Weighted cluster bounds for the t–J–V model on the square lattice with diagonal bonds at n = 5/6

Spin-½ electrons move on an infinite two-dimensional lattice, and the operators c are projected so that no site is doubly occupied. The bond vectors, in the lattice basis, are of two types:
  α (sides): (1,0), (0,1), with t = 1, V = 3, J = 0.2
  β (diagonals): (1,1), (1,−1), with t = −0.2, V = 0.6, J = 0.01
Each site has eight bonds.

  H = Σ_bonds [−t T_ij + V n_i n_j + J(S_i·S_j − (1/4) n_i n_j)],

with T_ij = Σ_σ (c†_iσ c_jσ + h.c.), n_i = n_i↑ + n_i↓ and S_i the spin at i. There are n = 5/6 electrons per site, and e is the ground-state energy per site. How well do clusters of 2 to 10 sites bound e from below?

Bounds are rounded outwards (lower ones down, upper ones up), and a tiny safety margin can shift even round values. Unless stated otherwise, gaps and percentages come from the printed numbers.

Single bonds. Sharing each site's terms equally among its bonds writes H − μ Σ n_i, with μ = 30.4, as a sum of two-site operators h.
  α, 2 per cell: h = −T_12 + 0.2 S_1·S_2 + 2.95 n_1 n_2 − 3.8(n_1 + n_2). With N = 0 to 2 electrons the lowest levels are 0, −4.8 and −4.8.
  β, 2 per cell: h = 0.2 T_12 + 0.01 S_1·S_2 + 0.5975 n_1 n_2 − 3.8(n_1 + n_2). The levels are 0, −4 and −7.01.
A cell has ⟨Σ n_i⟩ = 5/6, so e ≥ 2 × (−4.8) + 2 × (−7.01) + 30.4 × 5/6 ≥ 1.7133.

Upper bounds come from trial states. Uncorrelated sites, filled at random, have energy 473/96. A Fermi sea with one fixed spin direction on each site (a net spin of 0.42 per site) gives e ≤ 4.3119. Separate strips holding 13/16 of the bonds, in matrix-product states of bond dimension 120, give e ≤ 4.3029. A gap is the distance from a lower bound to 4.3029, relative to the energy 473/96 − 4.3029 ≈ 0.6242 gained over the uncorrelated sites.

Anderson's clusters. Averaging a ground state over the lattice's symmetries keeps its energy and gives equivalent terms equal means. So if a cluster operator h has the same total coefficient, for each type of term, as one cell of H − μ Σ n_i, then e − (5/6)μ = ⟨h⟩, which is at least the lowest level λ of h over all sectors of particle number and Sᶻ. Each bound has its own best μ, and a cluster's means refer to a mixture of the lowest states of h with the right density. The table gives the lower bound on e when each total is shared equally, and when the shares are optimized. Sites are named by position, so 10 is the site at (1,0).
row | sites | shape | bonds | largest sector | equal weights | optimized | gap | seconds
(a) | 00 01 10 | triangle | 2α 1β | 6 | 3.6110 | 3.8499 | 73% | <0.1
(b) | 00 01 10 11 | complete graph | 4α 2β | 12 | 3.8999 | 3.8999 | 65% | <0.1
(c) | 00 01 02 10 11 | five triangles | 5α 3β | 30 | 3.4400 | 3.9554 | 56% | 0.2
(d) | 00 01 02 10 11 12 | eight triangles | 7α 4β | 90 | 3.4649 | 3.9999 | 49% | 0.1
(e) | 01 02 10 11 12 20 21 | ten triangles | 8α 6β | 210 | 3.2095 | 4.0490 | 41% | 0.6
(f) | 00 01 02 10 11 12 21 | ten triangles | 8α 6β | 210 | 3.1315 | 4.0604 | 39% | 1
(g) | 00 01 02 10 11 12 20 21 | 13 triangles | 10α 7β | 560 | 3.3887 | 4.0962 | 33% | 4
(h) | 00 01 02 10 11 12 20 21 22 | 16 triangles | 12α 8β | 1680 | 3.5347 | 4.1245 | 29% | 2
(i) | 01 02 03 10 11 12 13 21 22 23 | 18 triangles | 13α 10β | 4200 | 3.4135 | 4.1377 | 26% | 34
With equal weights (c), (d), (e), (f), (g), (h) and (i) each lose to some smaller cluster. Optimized, (c) with 5 sites beats every equal-weight row.

Number the sites as listed, from 1. Row (a) has bonds α 12 13, β 23. Its optimized weights, at μ = 18.3, round to
  h = −2(T_12 + T_13)/2 + 0.4 T_23 + 0.4(S_1·S_2 + S_1·S_3)/2 + 0.02 S_2·S_3 + 5.9(n_1 n_2 + n_1 n_3)/2 + 1.195 n_2 n_3 − 7.7 n_1 − 10.6(n_2 + n_3)/2.
With 0, 1, 2, … electrons the lowest levels are about 0.00, −8.29, −11.400, −11.400. The proved minimum gives e ≥ −11.4001 + 18.3 × 5/6 = 3.8499.

Row (d) has bonds α 12 14 23 25 36 45 56, β 15 24 26 35. Its optimized weights, at μ = 17, round to
  h = −1.27(T_12 + T_23 + T_45 + T_56)/4 − 0.36(T_14 + T_36)/2 − 0.37 T_25 + 0.4(T_15 + T_24 + T_26 + T_35)/4 + 0.13(S_1·S_2 + S_2·S_3 + S_4·S_5 + S_5·S_6)/4 + 0.11(S_1·S_4 + S_3·S_6)/2 + 0.16 S_2·S_5 + 0.02(S_1·S_5 + S_2·S_4 + S_2·S_6 + S_3·S_5)/4 + 3.38(n_1 n_2 + n_2 n_3 + n_4 n_5 + n_5 n_6)/4 + 2.47(n_1 n_4 + n_3 n_6)/2 + 0.05 n_2 n_5 + 1.195(n_1 n_5 + n_2 n_4 + n_2 n_6 + n_3 n_5)/4 − 10.54(n_1 + n_3 + n_4 + n_6)/4 − 6.46(n_2 + n_5)/2.
The levels are about 0.00, −3.71, −6.89, −8.72, −10.04, −10.167, −10.11. The proved minimum gives e ≥ −10.1667 + 17 × 5/6 ≥ 3.9999.

Row (h) has bonds α 12 14 23 25 36 45 47 56 58 69 78 89, β 15 24 26 35 48 57 59 68. In its certificate, at μ = 15.5, h is the sum over rows of the coefficient times the average of the operators.
operators | equal share | mean at equal shares (uncertified) | optimized coefficient, rounded
T_ij on α bonds, total −2:
  T_12, T_14, T_23, T_36, T_47, T_69, T_78, T_89 | 2/3 | 0.11 | −0.94
  T_25, T_45, T_56, T_58 | 1/3 | 0.37 | −1.06
T_ij on β bonds, total 0.4:
  T_15, T_35, T_57, T_59 | 1/2 | −0.02 | 0.24
  T_24, T_26, T_48, T_68 | 1/2 | −0.07 | 0.16
S_i·S_j on α bonds, total 0.4:
  S_1·S_2, S_1·S_4, S_2·S_3, S_3·S_6, S_4·S_7, S_6·S_9, S_7·S_8, S_8·S_9 | 2/3 | −0.35 | 0.17
  S_2·S_5, S_4·S_5, S_5·S_6, S_5·S_8 | 1/3 | 0.02 | 0.23
n_i n_j on α bonds, total 5.9:
  n_1 n_2, n_1 n_4, n_2 n_3, n_3 n_6, n_4 n_7, n_6 n_9, n_7 n_8, n_8 n_9 | 2/3 | 0.83 | 2.06
  n_2 n_5, n_4 n_5, n_5 n_6, n_5 n_8 | 1/3 | 0.12 | 3.84
S_i·S_j on β bonds, total 0.02:
  S_1·S_5, S_3·S_5, S_5·S_7, S_5·S_9 | 1/2 | −0.04 | 0.03
  S_2·S_4, S_2·S_6, S_4·S_8, S_6·S_8 | 1/2 | 0.13 | −0.01
n_i n_j on β bonds, total 1.195:
  n_1 n_5, n_3 n_5, n_5 n_7, n_5 n_9 | 1/2 | 0.19 | 1.465
  n_2 n_4, n_2 n_6, n_4 n_8, n_6 n_8 | 1/2 | 0.73 | −0.27
n_i, total −15.5:
  n_1, n_3, n_7, n_9 | 4/9 | 0.97 | −3.61
  n_2, n_4, n_6, n_8 | 4/9 | 0.86 | −6.1
  n_5 | 1/9 | 0.19 | −5.79
The levels are about 0.00, −5.86, −6.64, −7.37, −8.08, −8.66, −8.787, −8.792, −8.792, −8.55. The proved minimum gives e ≥ −8.7925 + 15.5 × 5/6 ≥ 4.1241. A separate certificate, not shown, has less rounded coefficients, and its own minimum over all particle numbers gives 4.1245. Equal weights let ⟨n_1⟩ exceed ⟨n_5⟩ by 0.78, and the optimum brings both to about 0.83.

Reweighting (h) gains 0.5898, or 77% of its gap at equal weights. By the unrounded bounds of separate runs, reweighting only n_i gives 96% of that gain, only n_i n_j gives 95%, only T_ij gives 12% and only S_i·S_j gives 11%. Reweighting all but n_i gives 98%, all but n_i n_j gives 99%, all but T_ij gives 98% and all but S_i·S_j gives 99%.

The gap 0.1784 of (h) splits among the terms of H by the difference of their uncertified means:
term | coefficient per site | mean in the bound | in the best trial state | part of the gap
T_ij on α bonds | −2 | 0.27716 | 0.21246 | 0.129
T_ij on β bonds | 0.4 | −0.15877 | −0.08478 | 0.030
S_i·S_j on α bonds | 0.4 | −0.04070 | −0.07049 | −0.012
n_i n_j on α bonds | 5.9 | 0.66933 | 0.67331 | 0.023
S_i·S_j on β bonds | 0.02 | 0.01308 | −0.00012 | −0.0003
n_i n_j on β bonds | 1.195 | 0.67727 | 0.68394 | 0.008

Result: 4.1377 ≤ e ≤ 4.3029, a gap of 26%. The lower bound comes from row (i), by a separate certificate that is not shown. The best mean-field energy found, 4.3119, is too high by 0.0090 to 0.1742.